8 to 22 fermions held together by a Yukawa potential in two dimensions

N identical fermions move in the two-dimensional continuum at zero total momentum, with H = Σpᵢ²/2m + Σv(rᵢⱼ) over all pairs and v(r) = −exp(−0.2r)/r. Units are ħ = m = 1. They have three spin states. Bound the bottom E of the spectrum when these hold 3 + 3 + 2, 4 + 3 + 1, 9 + 5 + 5 or 16 + 3 + 3 particles.

Bounds are rounded outwards (lower ones down, upper ones up), with each boson energy in the summary rounded up. Gaps come from the printed numbers.

Pairs. At zero total momentum H is the sum over pairs of ap² + v with a = 2/N (Hall–Post), so an even pair is above that operator's lowest even level, and an odd pair above its lowest odd one (0 if there is none). Even pairs outnumber odd ones by at most Σ(column − row) over the Young diagram whose columns are the spin populations.
Stars. H is also half the sum, over each choice of a central particle, of the others moving independently around it in ap² + v with a = 1/(N − 1) (Lévy-Leblond). They must fill its levels by Pauli's rule. Let Fₙ be the sum of the lowest n states; labels such as 1p count the levels within a partial wave. A spin state with n particles then contributes [(N − n)Fₙ + nFₙ₋₁]/2.
Upper bounds come from determinants of oscillator orbitals, the lowest being exp(−r²/2s), filled in the order x, y, xx, xy, …. With Q quanta, their internal kinetic energy is (Q + (N − 1))/2s, and their potential energy is a sum of Talmi integrals Iₖ, the means of v in the densities r²ᵏ exp(−r²/2s). As v is concave in r², any tangent α + λr² lies above it, and that solvable problem bounds E from the same side (envelope theory).

N = 3 + 3 + 2. At a = 1/4 the even and odd levels are at least −3.805 and −0.272. The diagram gives 0, so at least 14 of the 28 pairs are odd, and E ≥ 14 × (−3.805) + 14 × (−0.272) ≥ −57.1. At a = 1/7 the lowest states are at or above −6.803 (1s), −0.597 (2s) and −0.594 (1p ×2), so E ≥ 5 F₃ + 6 F₂ + F₁ = 5 × (−7.994) + 6 × (−7.400) + 1 × (−6.803) ≥ −91.2. The determinant has Q = 5 and ⟨H⟩ = 6/s + 12I₀ + 12I₁ + 4I₂. At s = 0.245, I₀, I₁, … ≈ −2.344, −1.083, −0.7710, so ⟨H⟩ ≈ 24.5 − 44.2 and E ≤ −19.7. The tangent at r = 1.53 has α ≈ −0.7956 and λ ≈ 0.1343, so E ≤ 28α + 12√(16λ) ≤ −4.6.

N = 4 + 3 + 1. At a = 1/4 the even and odd levels are at least −3.805 and −0.272. The diagram gives −4, so at least 16 of the 28 pairs are odd, and E ≥ 12 × (−3.805) + 16 × (−0.272) ≥ −50.1. At a = 1/7 the lowest states are at or above −6.803 (1s), −0.597 (2s) and −0.594 (1p ×2), so E ≥ 2 F₄ + 4.5 F₃ + 1.5 F₂ + 3.5 F₁ = 2 × (−8.588) + 4.5 × (−7.994) + 1.5 × (−7.400) + 3.5 × (−6.803) ≥ −88.1. The determinant has Q = 6 and ⟨H⟩ = 6.5/s + (83/8)I₀ + (117/8)I₁ − (3/8)I₂ + (27/8)I₃. At s = 0.318, I₀, I₁, … ≈ −2.036, −0.9309, −0.6576, −0.5223, so ⟨H⟩ ≈ 20.44 − 36.25 and E ≤ −15.8. The tangent at r = 1.82 has α ≈ −0.6422 and λ ≈ 0.07861, so E ≤ 28α + 13√(16λ) ≤ −3.4.

N = 9 + 5 + 5. At a = 2/19 the even and odd levels are at least −9.303 and −0.868. The diagram gives −41, so at least 106 of the 171 pairs are odd, and E ≥ 65 × (−9.303) + 106 × (−0.868) ≥ −697. At a = 1/18 the lowest states are at or above −17.802 (1s), −1.808 (2s), −1.807 (1p ×2), −0.540 (3s), −0.539 (2p ×2) and −0.536 (1d ×2), so E ≥ 5 F₉ + 4.5 F₈ + 14 F₅ + 5 F₄ = 5 × (−25.914) + 4.5 × (−25.378) + 14 × (−23.764) + 5 × (−23.224) ≥ −693. The determinant has Q = 29 and ⟨H⟩ = 23.5/s + (679/16)I₀ + (5267/64)I₁ − (509/16)I₂ + (2733/32)I₃ − (149/4)I₄ + (1915/64)I₅. At s = 0.157, I₀, I₁, … ≈ −2.973, −1.396, −1.004, −0.8086, −0.6874, −0.6030, so ⟨H⟩ ≈ 149.7 − 270.6 and E ≤ −120. The tangent at r = 1.49 has α ≈ −0.8215 and λ ≈ 0.1456, so E ≤ 171α + 47√(38λ) ≤ −29.

N = 16 + 3 + 3. At a = 1/11 the even and odd levels are at least −10.81 and −1.04. The diagram gives −117, so at least 174 of the 231 pairs are odd, and E ≥ 57 × (−10.81) + 174 × (−1.04) ≥ −798. At a = 1/21 the lowest states are at or above −20.81 (1s), −2.14 (2s, 1p ×2), −0.66 (3s, 2p ×2, 1d ×2) and −0.26 (4s, 3p ×2, 2d ×2, 1f ×2), so E ≥ 3 F₁₆ + 8 F₁₅ + 19 F₃ + 3 F₂ = 3 × (−32.35) + 8 × (−32.09) + 19 × (−25.09) + 3 × (−22.95) ≥ −900. The determinant has Q = 49 and ⟨H⟩ = 35/s + ⟨V⟩. At s = 0.255, ⟨H⟩ ≈ 137.3 − 237.7 and E ≤ −100. The tangent at r = 2.18 has α ≈ −0.5096 and λ ≈ 0.04481, so E ≤ 231α + 70√(44λ) ≤ −19.

Summary. The first bound puts every pair in the even level. The gap is between the best lower bound and the upper one, relative to the size of the lower bound.
N | no Pauli rule | parity | stars | upper bound | gap
3 + 3 + 2 | −106.6 | −57.1 | −91.2 | −19.7 | 65% (parity)
4 + 3 + 1 | −106.6 | −50.1 | −88.1 | −15.8 | 68% (parity)
9 + 5 + 5 | −1591 | −697 | −693 | −120 | 83% (stars)
16 + 3 + 3 | −2498 | −798 | −900 | −100 | 87% (parity)
Subtracting the energy of a Gaussian state of as many bosons proves that antisymmetry costs at least −57.1 + 82.5 = 25.4 for N = 3 + 3 + 2, −50.1 + 82.5 = 32.4 for N = 4 + 3 + 1, −693 + 1242 = 549 for N = 19 and −798 + 1949 = 1151 for N = 22.